Temple's bound for Be₂HeH₃¹²⁺ as a piece of the body-centred cubic lattice

Nuclei 1–6, of charges 2, 4, 1, 1, 4, 1, are fixed at (0,1,0), (0,1,2), (1,0,1), (2,1,0), (2,3,0) and (3,2,1), in units of 0.6/√3. An electron in ℝ³, at distances r₁, …, r₆ from them, has H = −½Δ − 2/r₁ − 4/r₂ − 1/r₃ − 1/r₄ − 4/r₅ − 1/r₆ in atomic units. We enclose its ground energy E from a trial function's mean ⟨H⟩ and variance σ².

Bounds are rounded outwards (lower ones down, upper ones up), and gaps come from the printed numbers. Each basis's ⟨H⟩ and Eckart's numerator are rounded up, and ρ and Eckart's denominator down.

The point group is C₁, and no two sites are equivalent. The distances, which the sums use unrounded, are
site | to 1 | to 2 | to 3 | to 4 | to 5 | to 6 | others' charge/distance, summed | ⟨H⟩ in its 1s orbital
1 | 0 | 0.693 | 0.6 | 0.693 | 0.980 | 1.15 | 13.8 | −14.2
2 | 0.693 | 0 | 0.6 | 0.980 | 1.2 | 1.15 | 9.78 | −17.7
3 | 0.6 | 0.6 | 0 | 0.6 | 1.15 | 0.980 | 16.2 | −10.0
4 | 0.693 | 0.980 | 0.6 | 0 | 0.693 | 0.6 | 16.1 | −10.2
5 | 0.980 | 1.2 | 1.15 | 0.693 | 0 | 0.6 | 9.36 | −17.3
6 | 1.15 | 1.15 | 0.980 | 0.6 | 0.6 | 0 | 14.6 | −9.65

If ρ is at most the next level, then ⟨(H−E)(H−ρ)⟩ ≥ 0, so E ≥ ⟨H⟩ − σ²/(ρ − ⟨H⟩) once ⟨H⟩ < ρ. Birman–Schwinger with N Sturmian shells on each of the 6 sites and a bounded tail certifies these floors under the first three levels:
N | lowest | second | third | time
2 | −24.9 | −24.7 | −17.5 | 60 ms
4 | −19.7 | −18.6 | −14.0 | 0.1 s
6 | −19.1 | −17.7 | −13.4 | 0.5 s
8 | −18.94 | −17.40 | −13.19 | 2.8 s
So take ρ = −17.4.

As a first trial function u, add up
e^(−1.5r₁²) + 3e^(−12r₁²);
2e^(−1.5r₂²) + 10e^(−12r₂²);
2e^(−12r₃²);
e^(−1.5r₄²) + e^(−12r₄²);
e^(−1.5r₅²) + 6e^(−12r₅²);
e^(−12r₆²).
With T = −½Δ and V = T − H, normalized u has ⟨T⟩ = 4.857, ⟨V⟩ = 22.603, ‖Tu‖² = 100.77, 2⟨Tu,Vu⟩ = 369.81 and ⟨V²⟩ = 646.86. So ⟨H⟩ is in [−17.747, −17.746] and σ² = ‖Hu‖² − ⟨H⟩² ≈ 100.77 − 369.81 + 646.86 − 314.94, from unrounded integrals, is at most 62.9, which gives E ≥ −17.747 − 62.9/0.346 ≥ −200.

Now give each site Gaussians with exponents 0.3×2.5ʲ, j = 0–31 for s, 1–10 for p, 1–6 for d and 2–4 for f; the interval integrals take 44 s. Temple uses the Ritz vector, and Lehmann's bound is Temple's maximized over the basis, which grows in j or in angular momentum, whichever gives the smaller σ². The split is the percentage of σ² within 0.03 of a site, from 0.03 to 0.3, and beyond 0.3 (uncertified).
basis | size | ⟨H⟩ | σ² ≤ | split | Temple | Lehmann | its gap/(−E)
s, j≤3 | 24 | −17.83 | 50.6 | 32/53/15 | −135.6 | −126.7 | 579%
s, j≤6 | 42 | −18.49 | 43.8 | 77/16/7 | −58.7 | −51.3 | 174%
s, j≤10 | 66 | −18.51 | 12.4 | 66/11/23 | −29.7 | −28.8 | 55%
s, j≤15 | 96 | −18.51 | 5.08 | 18/25/57 | −23.1 | −22.8 | 23%
sp, j≤15 | 276 | −18.805 | 1.15 | 70/6/24 | −19.63 | −19.57 | 4.1%
sp, j≤20 | 306 | −18.805 | 0.433 | 20/17/63 | −19.12 | −19.08 | 1.5%
spd, j≤20 | 486 | −18.8169 | 0.0892 | 90/3/7 | −18.880 | −18.878 | 0.32%
spd, j≤25 | 516 | −18.8169 | 0.0175 | 50/14/36 | −18.830 | −18.828 | 0.059%
spdf, j≤25 | 642 | −18.81703 | 0.00882 | 93/3/4 | −18.8233 | −18.8232 | 0.033%
spdf, j≤31 | 678 | −18.817038 | 0.00120 | 49/18/33 | −18.81789 | −18.81782 | 0.0042%
In the last row Temple's bound is 0.00120/1.42 ≈ 0.00085 under ⟨H⟩, and beats the Sturmian floor −18.94.

Raising the top exponent from 2.7×10⁹ to 6.5×10¹¹ divides σ² by 7.4 and lifts Temple's bound by 0.0054, while the unrounded ⟨H⟩ moves by less than 10⁻⁹. A missing cusp costs variance in proportion to (charge × ψ)² at the site. The best ψ has |ψ| = 0.96 at {1}, |ψ| = 3.2 at {2}, |ψ| = 0.71 at {3}, |ψ| = 0.58 at {4}, |ψ| = 2.0 at {5} and |ψ| = 0.39 at {6}, which, counting every site, predicts shares of 2%, 70%, <1%, <1%, 28% and <1%; within 0.03 of the sites, the row spdf, j≤25 has 2%, 69%, <1%, <1%, 28% and <1%.

Leaving out some of the 678 functions moves the two unrounded bounds as follows:
left out | ⟨H⟩ rises by | Lehmann falls by
j>10 | 0.00010 | 4.5
exponents up to 0.75 | 6.8×10⁻⁶ | 0.00013
p | 0.0065 | 0.27
d | 0.0050 | 0.11
f | 0.00013 | 0.0044
those on {1} | 0.012 | 0.67
those on {2} | 0.30 | 0.41
those on {3} | 0.0018 | 0.16
those on {4} | 0.0013 | 0.10
those on {5} | 0.12 | 0.088
those on {6} | 0.00060 | 0.039

The second level's floor from N = 2, −24.7, is under E itself and can't serve as ρ. With ρ = −18.6 from N = 4, Temple's last gap would be 0.0055 in place of 0.00085. Lehmann's method with two levels under ρ = −13.2 gives E ≥ −18.81724. Its floor for the second level, with the second Ritz value, puts that level in [−17.19917, −17.19880], which is [1.61786, 1.61844] above E. By Eckart's inequality, at most (⟨H⟩ − E)/(ρ − E) ≤ 0.00021/1.41 ≤ 0.00015 of the last Ritz vector's squared norm lies outside the true state. Altogether −18.81724 ≤ E ≤ −18.817038.